A waveguide of width 4 with one bulge

x | 0 | 4 | 7 | 13 | 19 | 21 | 25 | 26
ceiling | 4 | 7 | 7 | 6 | 3 | 4 | 2 | 4
floor | 0 | 0 | 0 | 0 | 0 | 0 | 0 | 0

Two hard walls run straight between these heights, and level beyond them. Bound the eigenvalues λₙ of −∇² below the continuum.

Bounds are rounded outwards (lower ones down, upper ones up), and all levels with the potential V are rounded down. Gaps and percentages come from the printed numbers.

The continuum's edge is π²/16 = 0.6168503. A cross-section of width w costs at least V = π²/w², so the lowest level of −f″ + Vf is a lower bound. Trial states f(x) times the local transverse ground state instead see W = V + (π²(a² + ab + b²)/3 + (a − b)²/4)/w², where a and b are the floor's and ceiling's slopes. So every level of −f″ + Wf is an upper bound (Born–Huang).

x | w | a, b | Ww²
0 to 4 | 4 to 7 | 0, 3/4 | 19π²/16 + 9/64 = 11.86
4 to 7 | 7 | 0, 0 | π² = 9.870
7 to 13 | 7 to 6 | 0, −1/6 | 109π²/108 + 1/144 = 9.968
13 to 19 | 6 to 3 | 0, −1/2 | 13π²/12 + 1/16 = 10.75
19 to 21 | 3 to 4 | 0, 1/2 | 13π²/12 + 1/16 = 10.75
21 to 25 | 4 to 2 | 0, −1/2 | 13π²/12 + 1/16 = 10.75
25 to 26 | 2 to 4 | 0, 2 | 7π²/3 + 1 = 24.03

At the energy edge − κ², the solution that decays on the left starts with f′/f = κ. By Sturm, a level lies lower exactly if f has a node or ends with f′/f < −κ. In unit steps, integrate with each step's least V at κ = 0.61, and with its largest W at κ = 0.58. The integration carries unrounded values.

to x | w there | least V | f′/f | largest W | f′/f
1 | 19/4 | 0.437 | 0.503 | 0.741 | 0.652
2 | 11/2 | 0.326 | 0.391 | 0.526 | 0.548
3 | 25/4 | 0.253 | 0.287 | 0.392 | 0.429
4 | 7 | 0.201 | 0.188 | 0.304 | 0.317
5 | 7 | 0.201 | 0.121 | 0.201 | 0.178
6 | 7 | 0.201 | 0.069 | 0.201 | 0.082
7 | 7 | 0.201 | 0.023 | 0.201 | 0.001
8 | 41/6 | 0.201 | −0.020 | 0.213 | −0.068
9 | 20/3 | 0.211 | −0.055 | 0.224 | −0.134
10 | 13/2 | 0.222 | −0.083 | 0.236 | −0.208
11 | 19/3 | 0.234 | −0.102 | 0.249 | −0.304
12 | 37/6 | 0.246 | −0.113 | 0.262 | −0.465
13 | 6 | 0.260 | −0.110 | 0.277 | −0.878
14 | 11/2 | 0.274 | −0.091 | 0.356 | −5.6
15 | 5 | 0.326 | −0.013 | 0.430 | node
16 | 9/2 | 0.395 | 0.132 | 0.531 | –
17 | 4 | 0.487 | 0.318 | 0.672 | –
18 | 7/2 | 0.617 | 0.506 | 0.878 | –
19 | 3 | 0.806 | 0.687 | 1.195 | –
20 | 7/2 | 0.806 | 0.735 | 1.195 | –
21 | 4 | 0.617 | 0.644 | 0.878 | –
22 | 7/2 | 0.617 | 0.620 | 0.878 | –
23 | 3 | 0.806 | 0.718 | 1.195 | –
24 | 5/2 | 1.097 | 0.887 | 1.721 | –
25 | 2 | 1.579 | 1.125 | 2.689 | –
26 | 4 | 0.617 | 0.727 | 6.007 | –

The first ends above −0.61 with no node, so no level is below 0.2447. The second has a node, so λ₁ ≤ 0.2805. These and finer steps give these levels, where with V only the first is a bound:

step | levels with V | with W
1 | 0.2512, 0.3620, 0.5000 | 0.2740, 0.4178, 0.5923
1/4 | 0.2564, 0.3744, 0.5201 | 0.2677, 0.4027, 0.5667
1/32 | 0.2581, 0.3782, 0.5263 | 0.2660, 0.3987, 0.5597

Cutting off a lead 1.5 widths down with a Robin wall of coefficient κ leaves a tail that costs at least its threshold minus κ². So λₙ is at least the smaller of that and the cut region's n-th level, which finite elements bound by Lehmann–Goerisch. The same functions, with tails that decay at the rate κ, give upper bounds. Binding is the edge minus the upper bound.

n | κ | lower | upper | binding/edge | gap/binding
1 | 0.5936 | 0.264398 | 0.264399 | 57.1% | 0.00028%
2 | 0.4714 | 0.394518 | 0.394519 | 36.0% | 0.00045%
3 | 0.2604 | 0.549018 | 0.549019 | 11.0% | 0.0015%

Neumann cuts at x = 0 and 26 leave level 4 at or above 0.6911, so exactly three levels lie below the edge. Of the binding energies of the first three, in steps of 1/32, V gives 102%, 107% and 133%, and W gives 100%, 98% and 84%.